Local energies of the compass ladder in a field

Each cell n ∈ ℤ has two spins ½, with Pauli matrices (Xₙ, Yₙ, Zₙ) and (X′ₙ, Y′ₙ, Z′ₙ), and

H = Σₙ [−XₙXₙ₊₁ − X′ₙX′ₙ₊₁ + 0.5 ZₙZ′ₙ − Zₙ − Z′ₙ].

Bound the ground-state energy per cell, e, by Barta's inequality with Jastrow functions.

Bounds are rounded outwards (lower ones down, upper ones and ⟨H⟩ up). Gaps come from the printed bounds.

No off-diagonal element in the z basis is positive. The ground state is then nonnegative, so for any ψ > 0, e is an average of the local energy Hψ/ψ per cell over configurations, and at least its minimum. A pattern lists the sites in the order 1, 1′, 2, … and repeats.

For ψ = 1 the local energy is −3.5 on ↑↑, −2.5 on ↑↓, 0.5 on ↓↓, −3 on ↑↑↑↓ and −19/6 on ↑↑↑↑↑↓, and a search of all patterns finds nothing lower than −3.5.

For ψ = Πₙ u^((1/2) (Zₙ + Z′ₙ)), lowering Zₙ and lowering Zₙ₊₁ multiplies ψ by u⁻²; lowering Zₙ and raising Zₙ₊₁, by 1; lowering Z′ₙ and lowering Z′ₙ₊₁, by u⁻²; lowering Z′ₙ and raising Z′ₙ₊₁, by 1.

pattern | local energy | at u = 5/4
↑↑ | −1.5 − 2u⁻² | −2.7800
↑↓ | −0.5 − u⁻² − u² | −2.7025
↓↓ | 2.5 − 2u² | −0.6250
↑↑↑↓ | −2 − u⁻² | −2.6400
↑↑↑↑↑↓ | −11/6 − (4/3)u⁻² | −2.6867

Each piece of the local energy depends on at most three consecutive spins, so a configuration is a path through overlapping words, and the lowest is a cycle. The table shows a few, including the lowest from a search of them all, the pattern ↑↑, so e ≥ −2.78.

For ψ = Πₙ u^((1/2) (Zₙ + Z′ₙ)) v^((1/2) (ZₙZ′ₙ + Z′ₙZₙ₊₁)), lowering Zₙ and lowering Zₙ₊₁ multiplies ψ by u⁻² v^(−Z′ₙ₋₁ − 2Z′ₙ − Z′ₙ₊₁); lowering Zₙ and raising Zₙ₊₁, by v^(−Z′ₙ₋₁ + Z′ₙ₊₁); lowering Z′ₙ and lowering Z′ₙ₊₁, by u⁻² v^(−Zₙ − 2Zₙ₊₁ − Zₙ₊₂); lowering Z′ₙ and raising Z′ₙ₊₁, by v^(−Zₙ + Zₙ₊₂).

pattern | local energy | at u = 16/11, v = 21/22
↑↑ | −1.5 − 2u⁻²v⁻⁴ | −2.6386
↑↓ | −0.5 − u⁻²v⁴ − u²v⁴ | −2.6489
↓↓ | 2.5 − 2u²v⁻⁴ | −2.5968
↑↑↑↓ | −2 − u⁻² | −2.4727

With words of five spins, the search finds no cycle below the pattern ↑↓, so e ≥ −2.6489.

A matrix-product state of bond dimension 32 gives e ≤ −2.436. Each row below optimizes one factor for every product of z components of its type. Distances count places in the order above. The factors printed above were simplified, so a row of the same type can do better. A gap is the distance to −2.436 as a fraction of |e| ≈ 2.436.

products | factors | e ≥ | gap | some lowest patterns | ⟨H⟩ in ψ | time
one site | 2 | −2.737 | 12% | ↑↑, ↑↓, ↓↑ | −2.332 | 0.02 s
pairs, distance ≤ 1 | 4 | −2.642 | 8.5% | ↑↑, ↑↓, ↓↑ | −2.399 | 0.01 s
pairs, distance ≤ 2 | 6 | −2.524 | 3.6% | ↑↑, ↓↓, ↑↑↑↓ | −2.4271 | 0.03 s
pairs, distance ≤ 3 | 8 | −2.524 | 3.6% | ↑↑, ↓↓, ↑↑↑↓ | −2.4262 | 0.03 s
pairs, distance ≤ 4 | 10 | −2.508 | 3.0% | ↑↑, ↑↑↑↓↑↓, ↑↑↓↑↓↑ | −2.4287 | 0.08 s
pairs, distance ≤ 5 | 12 | −2.508 | 3.0% | ↑↑, ↑↑↑↓↑↓, ↑↑↓↑↓↑ | −2.4287 | 0.3 s
pairs, distance ≤ 6 | 14 | −2.504 | 2.8% | ↑↑, ↑↑↑↓, ↑↑↓↑ | not computed | 2 s
degree ≤ 4, distance ≤ 2 | 8 | −2.515 | 3.2% | ↑↑, ↑↑↑↓, ↑↑↓↑ | −2.4299 | 0.02 s
degree ≤ 4, distance ≤ 3 | 16 | −2.514 | 3.2% | ↑↑, ↑↑↑↓, ↑↑↓↑ | −2.4301 | 0.07 s

So local energies and that state give −2.504 ≤ e ≤ −2.436. The lower bound comes from the optimized factors of the row “pairs, distance ≤ 6”, by a separate certificate that is not printed. For comparison, locally translation-invariant density matrices on eight spins give e ≥ −2.474 (0.6 s), a gap of 0.038, which is 1.8 times narrower than the 0.068 of local energies. Altogether, with those density matrices, −2.474 ≤ e ≤ −2.436.